Order of two Bloch levels at Z in an orthorhombic lattice with space group P2₁2₁2

A particle in the infinite continuum has H = −∇² + V, with

V = −0.2 C₁ − 0.3 C₂ − 0.3 C₃ − 0.2 C₄
C₁ = cos z
C₂ = cos x cos y
C₃ = sin x sin y sin z
C₄ = sin 2x sin y

The coordinates are the phases bᵢ·r of the cell's reciprocal basis, so ∇² = ∂x² + 1.5∂y² + 2∂z², with energies in units of ħ²b₁²/2m. Reciprocal vectors G = (h, j, l) have integer entries, and |G|² = h² + 1.5j² + 2l².

At Bloch vector k = (0, 0, 1/2), sector A is even under (x, y, z) → (−x, −y, z) and (−x + π, y + π, −z). Sector B is even under (−x, −y, z), and odd under (−x + π, y + π, −z). Bound their lowest levels, E_A and E_B, and Δ = E_B − E_A.

Bounds are rounded outwards (lower ones down, upper ones up), and each term in a sum's upper bound is rounded up. Percentages and bounds on Δ come from the printed numbers.

Term by term V ≥ −(0.2×1 + 0.3×1 + 0.3×1 + 0.2×1) = −1, and subdividing the cell proves V ≥ v = −0.552.

Sector A has symmetrized waves of kinetic energy 0.5, 1.5, 2, …, of which six are needed.

function | kinetic energy t | mean square
f₁ = cos(z/2) | 0.5 | 1/2
f₂ = cos x cos y cos(z/2) | 3 | 1/8
f₃ = sin x sin y sin(z/2) | 3 | 1/8
f₄ = cos(3z/2) | 4.5 | 1/2
f₅ = sin 2x sin y cos(z/2) | 6 | 1/8
f₆ = sin x sin y sin(3z/2) | 7 | 1/8

C₁f₁ = (1/2) f₁ + (1/2) f₄
C₂f₁ = f₂
C₃f₁ = (1/2) f₃ + (1/2) f₆
C₄f₁ = f₅
Vf₁ = −0.1 f₁ − 0.3 f₂ − 0.15 f₃ − 0.1 f₄ − 0.2 f₅ − 0.15 f₆

So f₁ has energy θ = 0.5 − 0.1 = 0.4, and squared couplings (after normalization) w₂ = 0.3²/4 = 0.0225, w₃ = 0.15²/4 = 0.005625, w₄ = 0.1² = 0.01, w₅ = 0.2²/4 = 0.01 and w₆ = 0.15²/4 = 0.005625. W = V − v is nonnegative with mean 0.452 in f₁, so Cauchy–Schwarz gives W ≥ |Wf₁⟩⟨Wf₁|/⟨f₁, Wf₁⟩ (Aronszajn). This rank-one term lifts the lowest level of −∇² + v from −0.052 to at least E, for any E between that and the next level, 0.948, at which Σ w/(t + v − E) ≤ 0.452²/(E + 0.052) − 0.452. At E = 0.381 the left side is 0.028125/2.067 + 0.01/3.567 + 0.01/5.067 + 0.005625/6.067 ≤ 0.0137 + 0.0029 + 0.0020 + 0.0010 = 0.0196 and the right is at least 0.0198, so E_A ≥ 0.381. V averages −0.1 in f₂, so f₁ + u f₂ has energy (0.4 − 0.15 u + 0.725 u²)/(1 + 0.25 u²), and u = 0.12 gives E_A ≤ 0.392.

Sector B starts at t = 0.5, 1.5, 2, …, of which six are needed.

function | t | mean square
g₁ = sin(z/2) | 0.5 | 1/2
g₂ = sin x sin y cos(z/2) | 3 | 1/8
g₃ = cos x cos y sin(z/2) | 3 | 1/8
g₄ = sin(3z/2) | 4.5 | 1/2
g₅ = sin 2x sin y sin(z/2) | 6 | 1/8
g₆ = sin x sin y cos(3z/2) | 7 | 1/8

C₁g₁ = −(1/2) g₁ + (1/2) g₄
C₂g₁ = g₃
C₃g₁ = (1/2) g₂ − (1/2) g₆
C₄g₁ = g₅
Vg₁ = 0.1 g₁ − 0.15 g₂ − 0.3 g₃ − 0.1 g₄ − 0.2 g₅ + 0.15 g₆

Here θ = 0.5 + 0.1 = 0.6, and w₂ = 0.15²/4 = 0.005625, w₃ = 0.3²/4 = 0.0225, w₄ = 0.1² = 0.01, w₅ = 0.2²/4 = 0.01 and w₆ = 0.15²/4 = 0.005625. Now W has mean 0.652, and E = 0.579 lies between −0.052 and 0.948. The sum is 0.028125/1.869 + 0.01/3.369 + 0.01/4.869 + 0.005625/5.869 ≤ 0.0151 + 0.0030 + 0.0021 + 0.0010 = 0.0212, against 0.652²/0.631 − 0.652 ≥ 0.0216, so E_B ≥ 0.579. V averages 0.1 in g₃, so g₁ + u g₃ has energy (0.6 − 0.15 u + 0.775 u²)/(1 + 0.25 u²), and u = 0.12 gives E_B ≤ 0.592.

So far 0.187 ≤ Δ ≤ 0.211, which already puts A lower. Now let P project on a sector's n functions of least kinetic energy, listed above or not. Ritz's upper bound ignores the rest. Schur's lower bound keeps the couplings to them, but lowers V to −0.552 among them. Aronszajn's lowers W = V + 0.552 ≥ 0 to WP(PWP)⁻¹PW, and also bounds the second level, which Temple's inequality needs.

sector | n | Ritz (upper) | Schur | Aronszajn | Temple | (upper − best lower)/splitting | time
A | 1 | 0.400 | 0.380 | 0.381 | 0.301 | 9.5% | 4 ms
A | 3 | 0.400 | 0.380 | 0.381 | 0.353 | 9.5% | 4 ms
A | 7 | 0.3867 | 0.3836 | 0.3836 | 0.3727 | 1.6% | 4 ms
A | 16 | 0.383899 | 0.383886 | 0.383886 | 0.383780 | 0.0065% | 5 ms
A | 40 | 0.3838885 | 0.3838865 | 0.3838866 | 0.3838643 | 0.00095% | 8 ms
B | 1 | 0.600 | 0.578 | 0.579 | 0.445 | 11% | 3 ms
B | 3 | 0.600 | 0.578 | 0.579 | 0.528 | 11% | 2 ms
B | 7 | 0.5860 | 0.5829 | 0.5829 | 0.5658 | 1.6% | 3 ms
B | 16 | 0.583300 | 0.583284 | 0.583284 | 0.583097 | 0.0080% | 5 ms
B | 40 | 0.5832875 | 0.5832854 | 0.5832854 | 0.5832492 | 0.0011% | 7 ms

Hence 0.1993969 ≤ Δ ≤ 0.1994009, and A is lower. Among all the levels at this k (uncertified), E_A is band 1 and E_B is band 2.

First-order perturbation theory gives Δ = 0.2. Second order gives 0.4 − 0.028125/2.5 − 0.01/4 − 0.01/5.5 − 0.005625/6.5 ≈ 0.38357 for A, which is provably too low, by about 0.16% of |Δ|. For B it gives 0.6 − 0.028125/2.5 − 0.01/4 − 0.01/5.5 − 0.005625/6.5 ≈ 0.58357, which is provably too high, by about 0.14% of |Δ|.

Against E_B ≈ 0.583286 (from a more precise calculation), at n = 7 the Ritz value, 0.585926, is 0.002640 too high and the Schur bound, 0.582969, is 0.000317 too low. The omitted part of the state has mean kinetic energy 6.3 and mean potential 0.06 (uncertified), where the bound assumes −0.552. Giving every omitted function the least of their kinetic energies, 5.5, makes the Schur bound 0.582414, which multiplies its error by 2.8. Using the floor −1 instead makes the Schur bound 0.582687, which multiplies its error by 1.9.